Laser alignment of 2,4-difluorophenol at 20 GW/cm²

Treat 2,4-difluorophenol (SMILES Oc1ccc(F)cc1F), with the dihedral C(also bonded to C and F)–C–O–H near 0°, as a rigid rotor with polarizabilities 14, 12.44 and 6.53 Å³ along its principal axes of inertia a, b and c (B3LYP/def2-SVPD), in a linearly polarized, nonresonant laser. With no angular momentum about the polarization, a state is a function of the polarization's direction n = (x, y, z) in that frame. In GHz, with L = −i n×∇ on the unit sphere, rounded rotational constants, a coupling of 0.3163 per Å³·GW/cm² and an isotropic shift dropped,

H = 3.13 L_x² + 1.28 L_y² + 0.908 L_z² − 47.3x² − 37.4y².

Ignoring nuclear spin, bound the ground level E, the distance δ to the lowest level that is odd under n → −n, and the alignment ⟨x²⟩. All claims are about this model, not about experiment.

Bounds, including derived ones, are rounded outwards (lower ones down, upper ones up). Percentages come from the printed numbers.

Write X = x², Y = y² and Z = z², so that X + Y + Z = 1. Since ‖(iL_x − w·yz)ψ‖² ≥ 0, L_x² ≥ w(Z − Y) − w²YZ for any real w, and cyclically for the other axes. The choices w = (−2.06, 5.2, −3.14) give

3.13 L_x² ≥ −6.4478(Z − Y) − 13.282468YZ,
1.28 L_y² ≥ 6.656(X − Z) − 34.6112ZX,
0.908 L_z² ≥ −2.85112(Y − X) − 8.9525168XY,

so H ≥ U ≈ −37.7929X − 33.8033Y − 13.1038Z − 13.2825YZ − 34.6112ZX − 8.9525XY. A quadratic on a triangle is lowest at a corner, or at a stationary point of an edge or of the inside. The corners give −37.7929, −33.8033 and −13.1038, and the stationary points −38.5040 at (0.857, 0, 0.143), −38.4807 at (0.723, 0.277, 0) and −38.5456 at (0.781, 0.134, 0.085). Hence E ≥ −38.546, where the potential alone gives −47.3.

The table shows what each square is worth, with the other w's optimized again. If the w's add to zero, U is the local energy of the exponential of a quadratic form, as in Barta's method. Slack is the distance to the best upper bound below, −37.628240944, relative to the zero-point energy 9.67.

choice | bound | slack
all three free | −38.546 | 9.5%
sum zero: (−2.06, 5.2, −3.14) | −38.546 | 9.5%
without 3.13 L_x² | −39.25 | 17%
without 1.28 L_y² | −43.06 | 56%
without 0.908 L_z² | −40.23 | 27%

Here the third free parameter gains almost nothing over Barta's form.

From above, |x|⁴ has ⟨x²⟩ = 9/11 and energy 2.188·16/7 − 47.3·9/11 − 37.4/11, so E ≤ −37.098, too high by 5.5% of the zero-point energy. To converge, keep the spherical harmonics of one parity up to degree J (Ritz's upper bound), and among the rest replace the potential by −47.3. That lowers H and leaves only degree J + 2 coupled, while higher degrees lie above 0.908(J + 4)(J + 5) − 47.3.

J (even, odd) | E | odd level | δ | time
0, 1 | [−47, −28] | [−42.3, −33.6] | [−15, 14] | 10 ms
2, 3 | [−39.0, −36.4] | [−37.78, −37.26] | [−1.4, 1.8] | 10 ms
4, 5 | [−37.655, −37.574] | [−37.561, −37.549] | [0.013, 0.106] | 10 ms
6, 7 | [−37.6285, −37.6273] | [−37.55812, −37.55800] | [0.0691, 0.0705] | 20 ms
8, 9 | [−37.6282422, −37.6282340] | [−37.55809620, −37.55809565] | [0.0701378, 0.0701466] | 30 ms
10, 11 | [−37.628240975, −37.628240944] | [−37.558096135, −37.558096132] | [0.0701448, 0.0701449] | 40 ms

This passes the three squares at J = 4. Without the laser δ would be 2.188, so it is now 0.032 of that. E is concave in the coefficient 47.3 of −x², with slope −⟨x²⟩. It is at least −37.2431 at 46.8 and −38.0153 at 47.8, and at most −37.6282 midway. So (−37.2431 + 37.6282)/0.5 ≤ ⟨x²⟩ ≤ (−37.6282 + 38.0153)/0.5, and the a axis of 2,4-difluorophenol has 0.7702 ≤ ⟨x²⟩ ≤ 0.7742. The last Ritz state has means (0.772, 0.14, 0.088) for (X, Y, Z), uncertified.

Gaps and ratios use the printed bounds unless stated. Intermediate decimals and uncertified values are each rounded from full precision.